Counting the levels of a sum of two powers

In the continuum in three dimensions, H = −∇² + V(r) (ħ = 1, mass ½), with V(r) = r² + 0.2r^(3/2). For E = 20, 15 and 10, limit the number N(ℓ) of levels below E with angular momentum ℓ, and the total Σ(2ℓ + 1)N(ℓ).

Limits and their constants are rounded outwards to the digits shown (lower ones down, upper ones up), before being turned into whole counts. The tables' limits and the percentages come from the printed numbers.

In t = ln r, N(ℓ) counts the levels of −d²/dt² − q below −λ², where λ = ℓ + ½ and q = r²(E − V). At E = 20, q = 20r² − 0.2r^(7/2) − r⁴, which peaks at r ≈ 3.0 and vanishes at 4.27. As q ≤ 89.66 ≤ 9.5², only ℓ ≤ 8 can count (Hardy). Each nodal interval needs its own share of ∫q₊^p dt, where q₊ = max(q, 0) (Bargmann for p = 1, otherwise Glaser–Martin–Grosse–Thirring):
∫q₊ dt ≈ 90.026, times 1/2, gives N ≤ 45.02/λ
∫q₊² dt ≈ 5383.2, times 3/16, gives N ≤ 1010/λ³
∫q₊⁴ dt ≈ 2.9677×10⁷, times 945/8192, gives N ≤ 3424000/λ⁷
∫√q₊ dt ≈ 14.924, times 2/π, gives N ≤ 9.51, as V is monotonic (Calogero–Cohn)
Solvable wells in t, with y ∝ r^b, give both limits. Morse's c + A(2y − y²) has ⌈(√A − √(λ² − c))/|b| − ½⌉ levels. A negative count means none. Interval arithmetic proves:
(a) Aimed at ℓ = 0, y = (r/3)² allows q ≥ 89(2y − y²), so N ≥ ⌈4.216 − λ/2⌉.
(b) Aimed at ℓ = 6, y = (r/3.1)² allows q ≤ 1.76 + 91(2y − y²), so N ≤ ⌈4.270 − √(λ² − 1.76)/2⌉ for λ² > 1.76.
(c) Aimed at ℓ = 0, y = (r/3.3)² allows q ≤ 110(2y − y²), so N ≤ ⌈4.745 − λ/2⌉.
The table has the three integral limits that depend on λ, which are to be rounded down, and the lettered ones, which are to be rounded up. Then come the range that all the limits prove, Calogero and Cohn's included, and the true N from a validated node count.
ℓ | p=1 | p=2 | p=4 | (a) | (b) | (c) | proved | N
0 | 90.1 | 8080 | 439000000 | 3.96 | none | 4.50 | 4–5 | 5
1 | 30.1 | 300 | 201000 | 3.46 | 3.92 | 3.995 | 4 | 4
2 | 18.1 | 64.7 | 5610 | 2.96 | 3.22 | 3.50 | 3–4 | 3
3 | 12.9 | 23.6 | 533 | 2.46 | 2.66 | 2.995 | 3 | 3
4 | 10.1 | 11.1 | 91.7 | 1.96 | 2.12 | 2.50 | 2–3 | 2
5 | 8.19 | 6.08 | 22.5 | 1.46 | 1.61 | 1.995 | 2 | 2
6 | 6.93 | 3.68 | 6.99 | 0.96 | 1.09 | 1.50 | 1–2 | 1
7 | 6.01 | 2.40 | 2.57 | 0.46 | 0.58 | 0.995 | 1 | 1
8 | 5.30 | 1.65 | 1.07 | −0.04 | 0.08 | 0.50 | 0–1 | 0
The total, 121, is bracketed by 4 + 12 + 15 + 21 + 18 + 22 + 13 + 15 = 120 and 5 + 12 + 20 + 21 + 27 + 22 + 26 + 15 + 17 = 165. For ℓ ≤ 8, Bargmann alone allows 785, and all the integrals 377. Numerically, as λ rises from ½, N drops at λ ≈ 0.501, 2.497, 4.491, 6.483 and 8.474. These have Σλ ≈ 22.446 and Σλ³ ≈ 987.26, which are 50% and 98% of their Lieb–Thirring limits, 45.02 and 1010.

At E = 15, q = 15r² − 0.2r^(7/2) − r⁴, which peaks at r ≈ 2.6 and vanishes at 3.69. As q ≤ 50.04 ≤ 7.5², only ℓ ≤ 6 can count. The integrals are about 50.256, 1677.1, 2879700 and 11.152, so N ≤ 25.13/λ, 314.5/λ³, 332200/λ⁷ and 7.10.
(a) Aimed at ℓ = 0, y = (r/2.6)² allows q ≥ 50(2y − y²), so N ≥ ⌈3.035 − λ/2⌉.
(b) Aimed at ℓ = 4, y = (r/2.7)² allows q ≤ 1.3 + 51(2y − y²), so N ≤ ⌈3.071 − √(λ² − 1.3)/2⌉ for λ² > 1.3.
(c) Aimed at ℓ = 0, y = (r/2.8)² allows q ≤ 0.04 + 58(2y − y²), so N ≤ ⌈3.308 − √(λ² − 0.04)/2⌉.
ℓ | p=1 | p=2 | p=4 | (a) | (b) | (c) | proved | N
0 | 50.3 | 2520 | 42600000 | 2.78 | none | 3.08 | 3–4 | 3
1 | 16.8 | 93.2 | 19500 | 2.28 | 2.59 | 2.57 | 3 | 3
2 | 10.1 | 20.2 | 545 | 1.78 | 1.96 | 2.07 | 2 | 2
3 | 7.18 | 7.34 | 51.7 | 1.28 | 1.42 | 1.57 | 2 | 2
4 | 5.59 | 3.46 | 8.90 | 0.78 | 0.90 | 1.07 | 1 | 1
5 | 4.57 | 1.90 | 2.19 | 0.28 | 0.39 | 0.56 | 1 | 1
6 | 3.87 | 1.15 | 0.68 | −0.22 | −0.12 | 0.06 | 0 | 0
The total, 56, is bracketed by 3 + 9 + 10 + 14 + 9 + 11 = 56 and 4 + 9 + 10 + 14 + 9 + 11 = 57.

At E = 10, q = 10r² − 0.2r^(7/2) − r⁴, which peaks at r ≈ 2.1 and vanishes at 2.99. As q ≤ 21.98 ≤ 5.5², only ℓ ≤ 4 can count. The integrals are about 22.078, 323.55, 107120 and 7.3923, so N ≤ 11.04/λ, 60.67/λ³, 12360/λ⁷ and 4.71.
(a) Aimed at ℓ = 0, y = (r/2.1)² allows q ≥ −0.12 + 22(2y − y²), so N ≥ ⌈1.845 − √(λ² + 0.12)/2⌉.
(b) Aimed at ℓ = 3, y = (r/2.1)² allows q ≤ 3 + 19(2y − y²), so N ≤ ⌈1.680 − √(λ² − 3)/2⌉ for λ² > 3.
(c) Aimed at ℓ = 0, y = (r/2.3)² allows q ≤ 0.03 + 26(2y − y²), so N ≤ ⌈2.050 − √(λ² − 0.03)/2⌉.
ℓ | p=1 | p=2 | p=4 | (a) | (b) | (c) | proved | N
0 | 22.1 | 486 | 1590000 | 1.54 | none | 1.82 | 2 | 2
1 | 7.36 | 17.98 | 724 | 1.07 | none | 1.31 | 2 | 2
2 | 4.42 | 3.89 | 20.3 | 0.58 | 0.78 | 0.81 | 1 | 1
3 | 3.16 | 1.42 | 1.93 | 0.08 | 0.16 | 0.31 | 1 | 1
4 | 2.46 | 0.67 | 0.34 | −0.42 | −0.39 | −0.19 | 0 | 0
The total is exactly 2 + 6 + 5 + 7 = 20.